Bounds from concavity in the site-dependent Hubbard model on the three-leg ladder at n = 1

Spin-½ electrons move on an infinite one-dimensional lattice with sites A, B, C, D, E and F in each cell. Each cell's bonds, with the far end's cell offset in brackets, are of four types:
  α (legs): A–D, C–F, D–A(1), F–C(1), with t = 1
  β (legs): B–E, E–B(1), with t = 1
  γ (rungs): A–B, B–C, with t = 1.5
  δ (rungs): D–E, E–F, with t = 1.5
Coordination numbers are 3 for A, C, D and F, and 4 for B and E.

  H = −Σ_bonds t T_ij + Σ_sites (U/2) q_i²,

with T_ij = Σ_σ (c†_iσ c_jσ + h.c.) and q_i = n_i − 1. Here U = 0 on A, C and E; U = 6 on B, D and F. There is n = 1 electron per site, and e is the ground-state energy per site. Let x = 6 be the value of U where it is not zero. What do energy bounds at other values of x prove about w = ⟨∂H/∂x⟩ per site, in any ground state at x = 6?

Bounds on e and w are rounded outwards (lower ones down, upper ones up). Gaps come from the printed numbers.

Here w = (1/12)⟨q_i² on B⟩ + (1/6)⟨q_i² on D and F⟩, averaged over equivalent terms. The ground state at x = 6 is a trial state at any other x, so e(x) ≤ e(6) + (x − 6)w. A lower bound at a larger x therefore limits w from below, and one at a smaller x from above.

Lower bounds come from Anderson's argument. In a symmetry-averaged state equivalent terms have equal means, so one cell of H has the same mean as any cluster operator h with the same total coefficient for each type of term. That mean is at least the lowest level of h over all particle numbers. The equivalent sites are A ~ C and D ~ F. The coefficients are optimized on the sites A0 B0 D0 E0, and then on A0 B0 D0 E0 F0 A1 B1, there with T_ij and S_i·S_j allowed on further pairs (S_i the spin at i), in 0.6 s a point. Sites are named by position, so B1 is site B of cell 1. Upper bounds are from matrix-product states of bond dimension up to 56. The gap between the two is given relative to the energy that the upper bound gains over uncorrelated sites, filled at random so as to minimize just the on-site terms. These have energy 0.

At x = 6, with sites numbered from 1 as listed, the coefficients on four sites round to
  h = −4 T_13 − 2 T_24 − 3 T_12 − 3 T_34 + 3 q_2² + 6 q_3².
With 0, 1, 2, … electrons the lowest levels are about 9.00, −0.39, −7.60, −9.445, −9.484, −9.445, −7.60, −0.39, 9.00. The proved minimum gives e ≥ −9.4838/6 ≥ −1.581.

At x = 12, the coefficients on four sites round to
  h = −4 T_13 − 2 T_24 − 3 T_12 − 3 T_34 + 6 q_2² + 12 q_3².
The levels are about 18.00, 3.98, −4.62, −7.468, −7.488, −7.468, −4.62, 3.98, 18.00. The proved minimum gives e ≥ −7.4877/6 ≥ −1.248.

The table's other lower bounds, including all those on 7 sites, come from separate certificates that are not shown. Unless stated otherwise, what follows uses the better lower bound in each row.
x | lower bound, 4 sites | lower bound, 7 sites | upper bound | gap
0 | −2.109 | −2.045 | – | –
1.5 | −1.942 | −1.880 | – | –
3 | −1.806 | −1.733 | −1.503 | 15%
4.5 | −1.687 | −1.602 | – | –
6 | −1.581 | −1.486 | −1.249 | 19%
9 | −1.399 | −1.292 | – | –
12 | −1.248 | −1.137 | −0.909 | 25%
18 | −1.017 | −0.909 | – | –
24 | −0.849 | −0.751 | – | –

The chords from x = 6 are:
  to 0: w ≤ (−1.249 + 2.045)/6 ≤ 0.133
  to 1.5: w ≤ (−1.249 + 1.880)/4.5 ≤ 0.141
  to 3: w ≤ (−1.249 + 1.733)/3 ≤ 0.162
  to 4.5: w ≤ (−1.249 + 1.602)/1.5 ≤ 0.236
  to 9: w ≥ (−1.292 + 1.249)/3 ≥ −0.015
  to 12: w ≥ (−1.137 + 1.249)/6 ≥ 0.018
  to 18: w ≥ (−0.909 + 1.249)/12 ≥ 0.028
  to 24: w ≥ (−0.751 + 1.249)/18 ≥ 0.027
So 0.028 ≤ w ≤ 0.133, from x = 18 and 0. The trial state has 0.073 (uncertified). With four sites the range is 0.022 to 0.144. The short chord to 9 is not the best, and over so small a step the gap 0.237 amounts to 0.079 in w.

At x = 3 the best chords go to 12 and 0: w ≥ (−1.137 + 1.503)/9 ≥ 0.040 and w ≤ (−1.503 + 2.045)/3 ≤ 0.181, against 0.097 in the trial state.
At x = 12 the best chords go to 24 and 3: w ≥ (−0.751 + 0.909)/12 ≥ 0.013 and w ≤ (−0.909 + 1.733)/9 ≤ 0.092, against 0.043 in the trial state.
These two ranges overlap, so they do not prove that w changes at all. Concavity also fills in the table: e(7.5) is at least the average of −1.486 and −1.292, so at least −1.389, and at most −1.249 + 1.5 × (0.133) ≤ −1.049.